Ground state of a quantum tree with five Dirichlet ends

The wires are AB, AC, CE, CF, DG, GH, HJ, HK, BO, HO, KO of length 1; BD, GI, JL, JM, KN, AO, DO of length 2. On each, the Hamiltonian is −d²/dx². At an end marked O, ψ = 0. At the vertices A to N, ψ is continuous and its outgoing slopes add up to zero. Bound the lowest level λ₁.

Bounds are rounded outwards (lower ones down, upper ones up), and the tabulated energies are rounded up. Gaps come from the printed bounds.

The total length is 25, and cutting AC, CE, CF, GI, HJ, JL, JM or KN would isolate a part from O, so rearrangement onto an interval with one free end gives λ₁ ≥ π²/2500 ≥ 0.00394.

The torsion function w solves −w″ = 1. Its vertex values, named after the vertices, obey Σ(own − neighbour's)/ℓ = Σℓ/2, summed over a vertex's wires, of lengths ℓ:

5A − 2B − 2C = 4
−2A + 5B − D = 4
−2A + 6C − 2E − 2F = 3
−B + 4D − 2G = 5
−2C + 2E = 1
−2C + 2F = 1
−2D + 5G − 2H − I = 4
−G + 4H − J − K = 2
−G + I = 2
−2H + 4J − L − M = 5
−2H + 5K − N = 4
−J + L = 2
−J + M = 2
−K + N = 2

So (A, B, C, D, E, F, G, H, I, J, K, L, M, N) = (1298, 966, 1843, 1362, 1952, 1952, 1696, 1376, 2132, 2357, 1015, 2793, 2793, 1451)/218.

wire | ℓ | w, with x from the first end | maximum | ∫w | ∫w²
AB | 1 | 649/109 − 223x/218 − x²/2 | 5.954 at A | 5.276 | 28.03
AC | 1 | 649/109 + 3x − x²/2 | 8.454 at C | 7.287 | 53.63
BD | 2 | 483/109 + 208x/109 − x²/2 | 6.252 at x = 208/109 | 11.346 | 64.96
CE | 1 | 1843/218 + x − x²/2 | 8.954 at E | 8.787 | 77.24
CF | 1 | 1843/218 + x − x²/2 | 8.954 at F | 8.787 | 77.24
DG | 1 | 681/109 + 443x/218 − x²/2 | 7.780 at G | 7.097 | 50.57
GH | 1 | 848/109 − 211x/218 − x²/2 | 7.780 at G | 7.129 | 51.01
GI | 2 | 848/109 + 2x − x²/2 | 9.780 at I | 18.226 | 166.81
HJ | 1 | 688/109 + 5x − x²/2 | 10.81 at J | 8.645 | 76.43
HK | 1 | 688/109 − 126x/109 − x²/2 | 6.312 at H | 5.567 | 31.22
JL | 2 | 2357/218 + 2x − x²/2 | 12.812 at L | 24.291 | 295.73
JM | 2 | 2357/218 + 2x − x²/2 | 12.812 at M | 24.291 | 295.73
KN | 2 | 1015/218 + 2x − x²/2 | 6.656 at N | 11.979 | 72.45
AO | 2 | 649/109 − 431x/218 − x²/2 | 5.954 at A | 6.621 | 27.87
BO | 1 | 483/109 − 857x/218 − x²/2 | 4.431 at B | 2.299 | 6.92
DO | 2 | 681/109 − 463x/218 − x²/2 | 6.248 at D | 6.914 | 30.45
HO | 1 | 688/109 − 1267x/218 − x²/2 | 6.312 at H | 3.239 | 13.81
KO | 1 | 1015/218 − 453x/109 − x²/2 | 4.656 at K | 2.411 | 7.62

For a positive function, the least value of −w″/w is a lower bound (Barta), so λ₁ ≥ 1/max w ≥ 0.07805. As a trial state, w gives λ₁ ≤ ∫w/∫w² ≈ 170.19/1427.7, at most 0.1193.

A bound on λ₂ comes from the trace of the Green function. Between vertices it is the inverse R of the conductance matrix, and 218R has the lower triangle

A: 204
B: 88 132
C: 204 88 422
D: 32 48 32 176
E: 204 88 422 32 640
F: 204 88 422 32 422 640
G: 20 30 20 110 20 20 205
H: 8 12 8 44 8 8 82 120
I: 20 30 20 110 20 20 205 82 641
J: 8 12 8 44 8 8 82 120 82 338
K: 4 6 4 22 4 4 41 60 41 60 139
L: 8 12 8 44 8 8 82 120 82 338 60 774
M: 8 12 8 44 8 8 82 120 82 338 60 338 774
N: 4 6 4 22 4 4 41 60 41 60 139 60 60 575

Setting ψ = 0 at all vertices lowers no level, and reduces Σ1/λₙ by T = Σℓ(Rᵤᵤ + Rᵤᵥ + Rᵥᵥ)/3 = (424 + 830 + 712 + 1484 + 1484 + 491 + 407 + 2102 + 578 + 319 + 2900 + 2900 + 1706 + 408 + 132 + 352 + 120 + 139)/654 = 8744/327. It leaves the lowest levels π²/4 and π²/4. So 1/λ₁ ≤ T + 4/π², or λ₁ ≥ 0.03683, and 1/λ₂ ≤ T + 8/π² − 1/0.1193, or λ₂ ≥ 0.0521. That fails to clear 0.1193.

Grounding one more vertex (ψ = 0 there) gives a lowest level of at most λ₂. The new torsion function peaks at 12.58 for A, 273/22 for B, 12.65 for C, 45/4 for D, 127/10 for E, 127/10 for F, 97/10 for G, 128/15 for H, 11.56 for I, 8.698 for J, 10.80 for K, 8.822 for L, 8.822 for M and 12.12 for N. With H grounded it has A = 83/15, B = 19/5, C = 241/30, D = 59/15, E = 128/15, F = 128/15, G = 52/15, I = 82/15, J = 9/2, K = 3/2, L = 13/2, M = 13/2, N = 7/2 and peaks at E and at F, so Barta gives λ₂ ≥ 0.117.

The energy of w is 170.19/1427.7 ≈ 0.1192, and its variance is 25/1427.7 − 0.1192² ≈ 0.00330. Temple's inequality needs λ₂ above that energy, so 0.117 is of no use with w. Each further step solves −v″ = w and replaces w by v. The table gives its energy and variance, and Temple's bound both with λ₂ ≥ 0.117 and with λ₂ ≥ 0.161, which an exact count of levels proves.

step | upper | variance | lower, with 0.117 | with 0.161 | smaller gap/upper | time so far
1 | 0.11921 | 0.00330 | no bound | 0.0402 | 66% | <1 ms
2 | 0.110824 | 0.0002973 | 0.0626 | 0.1048 | 5.4% | 4 ms
3 | 0.1084 | 0.000102 | 0.0965 | 0.1064 | 1.8% | 6 ms
4 | 0.1073636 | 4.15×10⁻⁵ | 0.10305 | 0.10658 | 0.73% | 9 ms

With the bound on λ₂ at 1.50 times the last energy, this converges slowly. On a wire of length ℓ, a solution of energy k² is fixed by its end values, which allows an exact count. The number of levels below k² is Σ⌊kℓ/π⌋ plus the number of negative Gaussian pivots of the vertex matrix with diagonal Σ cot kℓ and off-diagonals −1/sin kℓ.

Here every kℓ is below π, so only the pivots count.

k | pivots, A to N | count
0.3265 | 7.21, 5.87, 7.20, 5.09, 1.60, 0.449, 5.22, 9.95, 0.691, 4.45, 5.82, 0.670, 0.063, 0.0050 | 0
0.3266 | 7.21, 5.86, 7.20, 5.08, 1.60, 0.449, 5.22, 9.95, 0.691, 4.45, 5.82, 0.669, 0.062, −0.0078 | 1

The count alone gives 0.106602 ≤ λ₁ ≤ 0.106668.